A lower bound from overlapping impurity models for a C₂₁H₁₃ cation with four hexagons and one heptagon in the Hubbard model

The neutral parent is C₂₁H₁₃, with the SMILES [CH]1C=Cc2cccc3c4ccccc4c4cccc1c4c23. Its 21 carbons, numbered in that order, have one π orbital each, and the 25 bonds are 1–2–…–21, 1–19, 4–21, 8–21, 9–14 and 15–20. The Hamiltonian is H = −t Σ hᵢⱼ + U Σ nᵢ↑nᵢ↓, where hᵢⱼ = Σσ (c†ᵢσ cⱼσ + h.c.) hops along a bond. Here t = 1 and U = 4, so energies are in units of t.

We bound E₀, the lowest energy of this finite lattice model with 20 π electrons, by writing H as small impurity models plus free electrons.

Bounds are rounded outwards (lower ones down, upper ones up). Gaps and their percentages come from the printed numbers.

The Hückel levels are −2.584, −2.098, −2.044, −1.618, −1.414, −1.336, −1.144, −1.070, −0.730, −0.640, 0.112, 0.618, 0.790, 0.805, 1.207, 1.328, 1.414, 1.670, 2.034, 2.134 and 2.565, so 20 free electrons close a shell below a gap of 0.752. The best determinant found, which breaks spin symmetry with |n↑ − n↓| up to 0.77, gives −12.390 and a matrix-product state of bond dimension 320 gives E₀ ≤ −15.347. The difference, 2.957, serves as the correlation energy.

Let P be the spin-summed density matrix of free electrons at a temperature τ. For τ = 1, the best of seven tried for single atoms, the chemical potential is −0.15 and the occupations, each rounded from its full value, are 1.84, 1.75, 1.74, 1.63, 1.56, 1.53, 1.46, 1.43, 1.28, 1.24, 0.87, 0.63, 0.56 (×2), 0.41, 0.37, 0.35, 0.28, 0.20, 0.19 and 0.12. In P, atom i is tied to just one other orbital, its bath fᵢ ∝ Σ Pᵢⱼcⱼ over j ≠ i. Since 4n↑n↓ = 2(n − 1)² + 2(n − 1), we take from H, for each atom, the two-orbital piece 2(nᵢ − 1)² − vΣσ(c†ᵢσfᵢσ + h.c.) + a(nᵢ − 1) + b(Σσ f†ᵢσfᵢσ − 1), with fᵢ normalized. What remains has no interaction, and the lowest energies of all the parts add up to a lower bound, although the fᵢ overlap. A piece's lowest energy is taken over all electron numbers. Below, fᵢ is row i of 100P, rounded and without its smallest entries, for the first of the equivalent atoms; v, a and b are tuned; and the slack is the piece's mean in the symmetry-averaged trial state less its bound.

atoms | fᵢ ∝ | v | a | b | energy ≥ | slack
1, 3 | 41c₂ + 38c₁₉ − 3c₄ − 2c₁₅ − 2c₁₇ − 2c₂₁ | 0.59 | 0.52 | 0.13 | −0.5575 | 0.162
2 | 41c₁ + 41c₃ − 2c₅ − 2c₁₈ − 2c₂₀ − 2c₂₁ | 0.64 | 0.52 | 0.14 | −0.6350 | 0.127
4, 19 | 38c₃ + 38c₅ + 36c₂₁ − 5c₇ − 3c₁ − 2c₉ − 2c₁₅ − 2c₁₉ | 0.75 | 0.49 | 0.15 | −0.8121 | 0.171
5, 18 | 41c₆ + 38c₄ − 5c₈ − 2c₂ − 2c₂₀ | 0.55 | 0.52 | 0.18 | −0.4943 | 0.127
6, 17 | 41c₅ + 41c₇ − 5c₂₁ − 2c₃ − 2c₉ | 0.63 | 0.48 | 0.15 | −0.6166 | 0.109
7, 16 | 41c₆ + 39c₈ − 5c₄ − 2c₁₀ − 2c₁₄ − 2c₂₀ | 0.57 | 0.51 | 0.18 | −0.5239 | 0.132
8, 15 | 39c₇ + 37c₂₁ + 36c₉ − 5c₅ − 4c₁₅ − 2c₃ − 2c₁₁ − 2c₁₃ − 2c₁₉ | 0.69 | 0.5 | 0.2 | −0.7112 | 0.159
9, 14 | 39c₁₀ + 37c₁₄ + 36c₈ − 5c₁₂ − 4c₂₀ − 2c₄ − 2c₆ − 2c₁₆ | 0.69 | 0.5 | 0.22 | −0.7103 | 0.155
10, 13 | 41c₁₁ + 39c₉ − 5c₁₃ − 2c₇ − 2c₁₅ − 2c₂₁ | 0.59 | 0.48 | 0.18 | −0.5531 | 0.112
11, 12 | 41c₁₀ + 41c₁₂ − 5c₁₄ − 2c₈ | 0.61 | 0.48 | 0.2 | −0.5831 | 0.102
20, 21 | 37c₁₅ + 37c₂₁ + 36c₁₉ − 5c₁₇ − 4c₉ − 2c₂ − 2c₃ − 2c₅ − 2c₇ − 2c₁₃ | 0.68 | 0.51 | 0.18 | −0.6964 | 0.176

The 21 pieces add up to at least −13.152. H's one-body matrix less theirs has eigenvalues e = −1.6192, −1.2263, −1.1951, −0.9118, −0.8013, −0.7822, −0.6840, −0.6469, −0.5670, −0.5650, −0.5644, −0.5614, −0.5598, −0.5583, −0.5558, −0.5343, −0.5124, −0.5092, −0.4072, −0.3281 and −0.0902, and the remainder is Σ e(n − 1) over those orbitals, plus (U/2)(20 − 21) = −2. With 20 electrons Σ e(n − 1) is at least −3.818, so E₀ ≥ −2 − 3.818 − 13.152 = −18.97. The 21 pieces' slacks add up to 2.937, which is 81% of the 3.623 between this and the upper bound. The pieces take so much hopping that the gap at the Fermi level shrinks from 0.752 to almost nothing in the remainder.

With P unrounded, τ sets how far the baths reach. A piece can also be a bond with its baths (orthogonalized to it and each other), any one-body terms and tuned shares of U. Each bound is found and verified in about 0.6 s for atoms and 3.7 s for bonds, and gaps are shares of the correlation energy.

τ | neighbours' share of Σ Pᵢⱼ², i ≠ j | E₀ ≥ from 21 atoms | gap | E₀ ≥ from 25 bonds | gap
0.1 | 85% | −21.475 | 207% | −19.084 | 126%
0.2 | 87% | −20.971 | 190% | −18.667 | 112%
0.3 | 90% | −20.363 | 170% | −18.206 | 97%
0.5 | 95% | −19.525 | 141% | −17.518 | 73%
0.7 | 97% | −19.148 | 129% | −17.140 | 61%
1 | 99% | −18.967 | 122% | −16.883 | 52%
2 | 99.9% | −19.110 | 127% | −17.199 | 63%

Without baths, the bounds and gaps are −29.356 (474%) for atoms, −25.188 (333%) for bonds, −20.536 (175%) for triples and −18.120 (94%) for connected sets of four. At best, −16.883 ≤ E₀ ≤ −15.347. At other U, the best of those temperatures give:

U | best determinant | E₀ ≤ | τ | E₀ ≥ from atoms | gap | τ | E₀ ≥ from bonds | gap
2 | −19.798 | −21.051 | 0.5 | −22.831 | 142% | 0.7 | −21.835 | 63%
8 | −7.167 | −9.774 | 2 | −14.627 | 186% | 2 | −12.175 | 92%